Bounds on the magnetization of the Hubbard model on the triangular tube at n = 1/2

Spin-½ electrons move on an infinite one-dimensional lattice with sites A, B and C in each cell. Each cell's bonds, with the far end's cell offset in brackets, are of two types:
  α (legs): A–A(1), B–B(1), C–C(1), with t = 1
  β (rungs): A–B, A–C, B–C, with t = 0.7
Each site has four bonds.

  H = −Σ_bonds t T_ij + Σ_sites U d_i,

with T_ij = Σ_σ (c†_iσ c_jσ + h.c.), n_i = n_i↑ + n_i↓ and d_i = n_i↑ n_i↓. Here U = 16. There are n = 1/2 electrons per site, or 3/2 per cell. Let m be twice the total Sᶻ per site, and e(m) the lowest energy per site at that m. How large can m be in a ground state, with and without a field term −b m?

Bounds are rounded outwards (lower ones down, upper ones up), and the lines' intercepts down; a tiny safety margin can shift even round values. Percentages come from the printed numbers.

Lower bounds come from Anderson's argument. In a symmetry-averaged state equivalent terms have equal means, so one cell of H − μ Σ n_i − 2bSᶻ has the same mean as any cluster operator h with the same total coefficient for each type of term. That mean is at least the lowest level of h over all particle numbers. All sites are equivalent. The coefficients are optimized on the sites A0 B0 A1 B1, and then on A0 B0 A1 B1 C1 A2 B2, there with T_ij and S_i·S_j allowed on further pairs (S_i the spin at i), in 3 s a point. Sites are named by position, so B1 is site B of cell 1. Upper bounds are from matrix-product states of bond dimension up to 56. The gap between the two is given relative to the energy 0.813 that the lowest trial state gains over uncorrelated sites, filled at random so as to minimize just the on-site terms. These have energy 0.

At m = 1/18, with sites numbered from 1 as listed, the coefficients on four sites, at μ = −0.107 and b = 0.706, round to
  h = −3(T_13 + T_24)/2 − 2.1(T_12 + T_34)/2 + 48(d_1 + d_2 + d_3 + d_4)/4 + 0.321(n_1 + n_2 + n_3 + n_4)/4 − 4.236(Sᶻ_1 + Sᶻ_2 + Sᶻ_3 + Sᶻ_4)/4.
With 0, 1, 2, … electrons the lowest levels are about 0.00, −3.00, −3.899, −3.898, −1.84, 8.26, 20.42, 33.48, 48.64. The proved minimum gives e ≥ [−3.8987 − 0.107 × 1.5 + 0.706 × 1/6]/3 ≥ −1.314.

At m = 7/18, the coefficients on four sites, at μ = −0.11 and b = 0.71, round to
  h = −3(T_13 + T_24)/2 − 2.1(T_12 + T_34)/2 + 48(d_1 + d_2 + d_3 + d_4)/4 + 0.33(n_1 + n_2 + n_3 + n_4)/4 − 4.26(Sᶻ_1 + Sᶻ_2 + Sᶻ_3 + Sᶻ_4)/4.
The levels are about 0.00, −3.00, −3.900, −3.900, −1.84, 8.26, 20.43, 33.49, 48.66. The proved minimum gives e ≥ [−3.9001 − 0.11 × 1.5 + 0.71 × 7/6]/3 ≥ −1.079.

The table's other lower bounds, including all those on 7 sites, come from separate certificates that are not shown. Unless stated otherwise, what follows uses the better lower bound in each row. Full polarization is m = 1/2. Each certificate holds at every m, as a line of slope b below e(m).
m | lower bound, 4 sites | lower bound, 7 sites | upper bound | gap | the better bound's line
0 | −1.354 | −0.979 | −0.808 | 21% | −0.979
1/18 | −1.314 | −0.979 | −0.813 | 20% | −0.979
1/6 | −1.236 | −0.974 | −0.811 | 20% | −0.993 + 0.113m
5/18 | −1.157 | −0.948 | −0.798 | 18% | −1.039 + 0.325m
1/3 | −1.118 | −0.928 | −0.785 | 18% | −1.058 + 0.388m
7/18 | −1.079 | −0.906 | −0.762 | 18% | −1.064 + 0.404m
1/2 | −1.001 | −0.854 | −0.686 | 21% | –
At full polarization any large enough b will do, so no line is listed.

Without a field, no line may lie above a trial energy at the ground state's m. Here the state with m = 1/18 reaches −0.813, and the table's lines give no useful limit on m. By convexity and spin reversal e(0) is the minimum, so full polarization costs at most −0.686 + 0.979 = 0.293 per site. These bounds do not show that it costs anything.

Convexity also brackets the field that holds a given m between chords (lower limits under 0.01 are left out):
  m = 1/18: b ≤ (−0.762 + 0.979)/(1/3) ≤ 0.66
  m = 1/6: b ≤ (−0.686 + 0.974)/(1/3) ≤ 0.87
  m = 5/18: b ≤ (−0.686 + 0.948)/(2/9) ≤ 1.18
  m = 1/3: b ≤ (−0.686 + 0.928)/(1/6) ≤ 1.46
  m = 7/18: b ≤ (−0.686 + 0.906)/(1/9) ≤ 1.98